Cutting nonacene into fragments: lower bounds in the Hubbard model

The molecule is C₃₈H₂₂, with the SMILES c1ccc2cc3cc4cc5cc6cc7cc8cc9ccccc9cc8cc7cc6cc5cc4cc3cc2c1. Its 38 carbons, numbered in that order, have one π orbital each, and the 46 bonds are 1–2–…–38, 1–38, 4–37, 6–35, 8–33, 10–31, 12–29, 14–27, 16–25 and 18–23. The Hamiltonian is H = −t Σ hᵢⱼ + U Σ nᵢ↑nᵢ↓, where hᵢⱼ = Σσ (c†ᵢσ cⱼσ + h.c.) hops along a bond. Here t = 1 and U = 8, so energies are in units of t.

We bound E₀, the lowest energy of this finite lattice model with 38 π electrons, using interacting pieces of at most six atoms.

Bounds are rounded outwards (lower ones down, upper ones up, after a tiny safety margin that can shift even round values). Gaps and percentages come from the printed numbers.

From above, the best determinant found, which breaks spin symmetry with |n↑ − n↓| up to 0.94, gives −11.236 and a matrix-product state of bond dimension 300 gives E₀ ≤ −14.215, with a hopping energy of −27.1. For a lower bound, put xᵢ = nᵢ − 1 and qᵢ = xᵢ²/2. Since Σxᵢ = 0, the on-site terms equal 8Σqᵢ. If H is cut into pieces, E₀ is at least the sum of their lowest eigenvalues, each taken over all electron numbers N and spins S (Anderson's bound).

Start with the stars (an atom and its neighbours). Each term is shared equally among those of the 38 pieces that contain it. Like pieces share a row.

piece | how many | N, S | energy ≥
−(1/2)(h₁₂ + h₂₃) + (8/3)(q₁ + q₂ + q₃) | 4 | 3, 1/2 | −0.4988
−(1/2)(h₁,₃₈ + h₃₇,₃₈) + (8/3)(q₁ + q₃₈) + 2q₃₇ | 4 | 3, 1/2 | −0.5282
−(1/2)(h₃₄ + h₄₅ + h₄,₃₇) + (8/3)(q₃ + q₅) + 2(q₄ + q₃₇) | 16 | 4, 1 | −0.7546
−(1/2)(h₄₅ + h₅₆) + 2(q₄ + q₆) + (8/3)q₅ | 14 | 3, 1/2 | −0.5567

So E₀ ≥ −4×0.4988 − 4×0.5282 − 16×0.7546 − 14×0.5567 = −23.9754. The pieces' ground states disagree: ⟨h₃₄⟩ is 0.80 in {3, 4, 5, 37} but 1.03 in {2, 3, 4} (the symmetry-averaged trial state has 0.55), and ⟨q₄⟩ is 0.049 in {4, 5, 6} but 0.109 in {3, 4, 5, 37} (the trial state has 0.050). Moving a little of a term to the piece where it contributes the higher energy raises the sum.

The next table tunes the shares, then adds a free-electron piece that spans the whole graph (its minimum is −Σ|one-electron levels|), and then lets overlapping pieces trade terms Sᵢ·Sⱼ, xᵢxⱼ and longer hops that cancel in the sum.

pieces | how many | atoms in each | equal | tuned | free piece | trades | gap/hopping energy | seconds
bonds | 46 | 2 | −43.51 | −43.34 | −38.41 | −38.41 | 89% | 2.3
stars | 38 | 3–4 | −23.98 | −18.45 | −18.45 | −18.20 | 15% | 4.1
connected triples | 70 | 3 | −27.04 | −22.72 | −22.72 | −22.69 | 31% | 6.6
hexagons | 9 | 6 | −19.31 | −19.30 | −19.30 | −19.29 | 19% | 11
connected sets of four | 118 | 4 | −25.67 | −18.07 | −18.07 | −17.15 | 11% | 48
bonds with all their neighbours | 46 | 4–6 | −22.46 | −16.73 | −16.73 | −16.23 | 7.4% | 61

For the bonds with all their neighbours, the three steps remove 69%, 0% and 6% of the equal shares' gap. The stars end above the hexagons, although the latter have up to six atoms.

Here is a whole certificate on the bonds with all their neighbours, with the shares from the column “tuned” rounded. Copies are images under the symmetries of H. A piece's slack is its mean in the symmetry-averaged trial state less its bound.

piece | copies | N, S | energy ≥ | slack
−0.01(h₁₂ + h₃₄) − 0.02h₂₃ + 0.02q₁ + 0.18q₂ + 0.16q₃ | 4 | 4, 0 | −0.014 | 0.002
−0.98h₁₂ − 0.52(h₁,₃₈ + h₂₃) + 7.32(q₁ + q₂) + 0.45(q₃ + q₃₈) | 2 | 4, 0 | −0.791 | 0.081
−0.46h₁,₃₈ − 0.41h₄,₃₇ − 0.54h₃₆,₃₇ − 0.9h₃₇,₃₈ + 0.48q₁ − 0.08q₄ + 1.14q₃₆ + 6.71q₃₇ + 7.25q₃₈ | 4 | 4, 0 or 6, 0 | −0.826 | 0.118
−0.09h₃₄ − 0.16h₄₅ − 0.08h₄,₃₇ − 0.06h₅₆ + 0.14q₃ + 1.25q₄ + 1.1q₅ − 0.03q₆ + 0.08q₃₇ | 4 | 4, 1 or 6, 1 | −0.140 | 0.024
−0.02h₄,₃₇ + 0.02(q₄ + q₃₇) | 2 | 2, 0 | −0.032 | 0.023
−0.3h₄₅ − 0.74h₅₆ − 0.45h₆₇ − 0.34h₆,₃₅ + 0.02q₄ + 5.4q₅ + 5.46q₆ + 0.85q₇ + 0.15q₃₅ | 4 | 5, 1/2 | −0.663 | 0.106
−0.2h₅₆ − 0.31h₆₇ − 0.15h₆,₃₅ − 0.12h₇₈ + 0.36q₅ + 2.39q₆ + 2.22q₇ − 0.06q₈ + 0.12q₃₅ | 4 | 4, 1 or 6, 1 | −0.283 | 0.046
−0.02h₆,₃₅ + 0.01(q₆ + q₃₅) | 2 | 2, 0 | −0.036 | 0.027
−0.24h₆₇ − 0.63h₇₈ − 0.39h₈₉ − 0.3h₈,₃₃ − 0.1q₆ + 4.45q₇ + 4.75q₈ + 0.74q₉ + 0.23q₃₃ | 4 | 5, 1/2 | −0.565 | 0.091
−0.25h₇₈ − 0.4h₈₉ − 0.19h₈,₃₃ − 0.15h₉,₁₀ + 0.48q₇ + 3.03q₈ + 2.83q₉ − 0.07q₁₀ + 0.14q₃₃ | 4 | 5, 1/2 | −0.358 | 0.058
−0.02h₈,₃₃ + 0.01(q₈ + q₃₃) | 2 | 2, 0 | −0.036 | 0.027
−0.21h₈₉ − 0.55h₉,₁₀ − 0.34h₁₀,₁₁ − 0.27h₁₀,₃₁ − 0.1q₈ + 3.87q₉ + 4.16q₁₀ + 0.65q₁₁ + 0.2q₃₁ | 4 | 5, 1/2 | −0.499 | 0.081
−0.3h₉,₁₀ − 0.48h₁₀,₁₁ − 0.23h₁₀,₃₁ − 0.18h₁₁,₁₂ + 0.56q₉ + 3.61q₁₀ + 3.35q₁₁ − 0.08q₁₂ + 0.17q₃₁ | 4 | 5, 1/2 | −0.434 | 0.070
0.01(q₁₀ + q₃₁) | 2 | 2, 0 or 2, 1 | −0.001 | 0.002

So E₀ ≥ −4×0.014 − 2×0.791 − 4×0.826 − 4×0.140 − 2×0.032 − 4×0.663 − 4×0.283 − 2×0.036 − 4×0.565 − 4×0.358 − 2×0.036 − 4×0.499 − 4×0.434 − 2×0.001 = −16.920. The slacks of all copies add up to 2.704, which is this certificate's gap up to rounding, and 17% of that lies in the piece on {1, 4, 36, 37, 38} and its images. The best entry in the table of all the cuts gives −16.23 ≤ E₀ ≤ −14.215.